⁶²Ga in the p3/2–f5/2–p1/2 shell model with a Gaussian force, spin 2

⁶²Ga is modelled as three protons and three neutrons outside an inert ⁵⁶Ni core, in the finite basis of the orbits 1p3/2, 0f5/2 and 1p1/2 at ε = 0, 0.8 and 1.1 MeV. They interact only through the force v exp(−r₁₂²/b²), for oscillator orbitals of length b, with v = −30, −30, 0 and 0 MeV in triplet-even, singlet-even, triplet-odd and singlet-odd states. Bound E, the lowest of the 1,084 levels with spin I = 2.

Bounds are rounded outwards (lower ones down, upper ones up). Gaps come from the printed numbers.

Diagonal elements of the interaction V, in MeV:
p3/2–p3/2, J = 0…3: −1.84, −1.15, −0.58, −1.75
p3/2–f5/2, J = 1…4: −2.13, −1.12, −0.78, −1.05 (T = 0) and 0, −0.20, −0.13, −0.82 (T = 1)
p3/2–p1/2, J = 1, 2: −1.96, −1.75 (T = 0) and 0, −1.17 (T = 1)
f5/2–f5/2, J = 0…5: −1.48, −1.16, −0.60, −0.81, −0.25, −1.70
f5/2–p1/2, J = 2, 3: −0.71, −1.47 (T = 0) and −0.71, −0.10 (T = 1)
p1/2–p1/2, J = 0, 1: −0.92, −1.40
Between J = 0 pairs in p3/2, f5/2, p1/2, V ≈ [−1.84, −0.57, −1.30; −0.57, −1.48, −0.40; −1.30, −0.40, −0.92].

Average over all determinants of protons (p3/2)³, neutrons (p3/2)³. Pair counts times means of the unrounded V, isospin 0 then 1, are 5.625·(−1.5742) + 9.375·(−0.7945) for p3/2–p3/2. With Σε = 0, this centroid, taken without regard to spin, is −16.30.

H is the sum over 15 pairs of V + (ε₁ + ε₂)/5, whose lowest eigenvalues, with their (J, T), are at least −2.912 (0, 1), −2.758 (1, 0), −2.534 (1, 0) and −1.903 (2, 0). So E ≥ 15·(−2.912) ≥ −43.68. By Yang's bound one pair state holds at most 6·20/(2·24) = 5/2 pairs, so filling the multiplets gives E ≥ (15/2)·(−2.912) + (15/2)·(−2.758) ≥ −42.53.

Minimizing ⟨H⟩ over two-body density matrices that obey necessary conditions gives a lower bound. Coupled to good angular momentum, the matrix has 63 entries, with ⟨I²⟩ = 6 (which fixes the spin only on average). D, Q and G require ⟨O†O⟩ ≥ 0 for O = aa, a†a† and a†a, and T1 and T2 require ⟨O†O + OO†⟩ ≥ 0 for a†a†a† and a†a†a, in blocks labelled by the rank and isospin of O. Where a row's optimum clearly violates a block not yet imposed, one is named.
conditions | blocks, largest size | E ≥ | gap | violated eigenvalue | time
D | 10, 5 | −37.29 | 556% | G(1, 0): −1.4 | 30 ms
DQ | 20, 5 | −37.29 | 556% | G(1, 0): −1.4 | 40 ms
DG | 22, 8 | −23.86 | 136% | T2(3/2, 1/2): −0.077 | 60 ms
DQG | 32, 8 | −23.86 | 136% | T2(3/2, 1/2): −0.077 | 80 ms
+T1 | 45, 22 | −23.86 | 136% | T2(3/2, 1/2): −0.073 | 0.2 s
+T2 | 60, 66 | −22.72 | 101% | – | 1 s
From above, diagonalization (5,052 states, 0.7 s) gives −19.50. So −22.72 ≤ E ≤ −19.50 MeV, with the lower bound from the +T2 row, whose own certificate isn't printed. Gaps to that upper bound are shares of 3.20 MeV, the trial state's gain below the centroid.

In the trial state, the DQG certificate's squares make up its gap of 4.36 MeV (G 86%, D 14%). Of its 12 G blocks, these matter most. Listed, from unrounded values, are the lowest eigenvalue at the DQ optimum, the MeV lost if the block is dropped, its squares' value in the trial state, and the main transitions in its leading square.
block | eigenvalue | loss | value | transitions
(0, 1) | −0.45 | 5.0 | <0.001 | 50% f5/2→f5/2, 33% p3/2→p3/2, 17% p1/2→p1/2
(1, 0) | −1.38 | 3.9 | 1.32 | 32% p3/2→p3/2, 31% p1/2→p3/2, 17% p3/2→p1/2
(1, 1) | −0.36 | 1.7 | 1.77 | 29% f5/2→f5/2, 26% p3/2→p3/2, 19% p1/2→p3/2
(2, 0) | −1.33 | 0.47 | 0.33 | 38% f5/2→p1/2, 37% f5/2→p3/2, 9% p1/2→f5/2
(3, 0) | −1.38 | 0.098 | 0.22 | 61% f5/2→f5/2, 23% f5/2→p3/2, 9% f5/2→p1/2
(2, 1) | −0.22 | 0.062 | 0.11 | 34% f5/2→p1/2, 34% f5/2→p3/2, 19% p1/2→p3/2

The orbits' occupations (uncertified), and the number of pairs in the fullest J = 0 isotriplet:
optimum | p3/2 | f5/2 | p1/2 | pairs
DQ | 2.76 | 1.95 | 1.29 | 11.01
DQG | 3.75 | 0.92 | 1.34 | 2.38
+T1 | 3.73 | 0.95 | 1.33 | 2.38
+T2 | 3.93 | 0.90 | 1.17 | 2.14
diagonalization | 4.17 | 0.60 | 1.23 | 1.39

The lowest level of each of these spins, with the same H, has these two lower bounds and upper bound:
I | DQG | +T2 | E ≤
0 | −24.10 | −22.98 | −20.32
1 | −24.04 | −22.96 | −19.92
2 | −23.86 | −22.72 | −19.50
3 | −23.55 | −22.34 | −19.55
4 | −23.09 | −21.77 | −18.51
5 | −22.46 | −21.00 | −18.86
6 | −21.64 | −20.02 | −16.95
These figures can't order I = 1, 2, 3, 4 or 5 against I = 0. Above the I = 0 level, I = 6 lies at 0.30 to 6.03 MeV.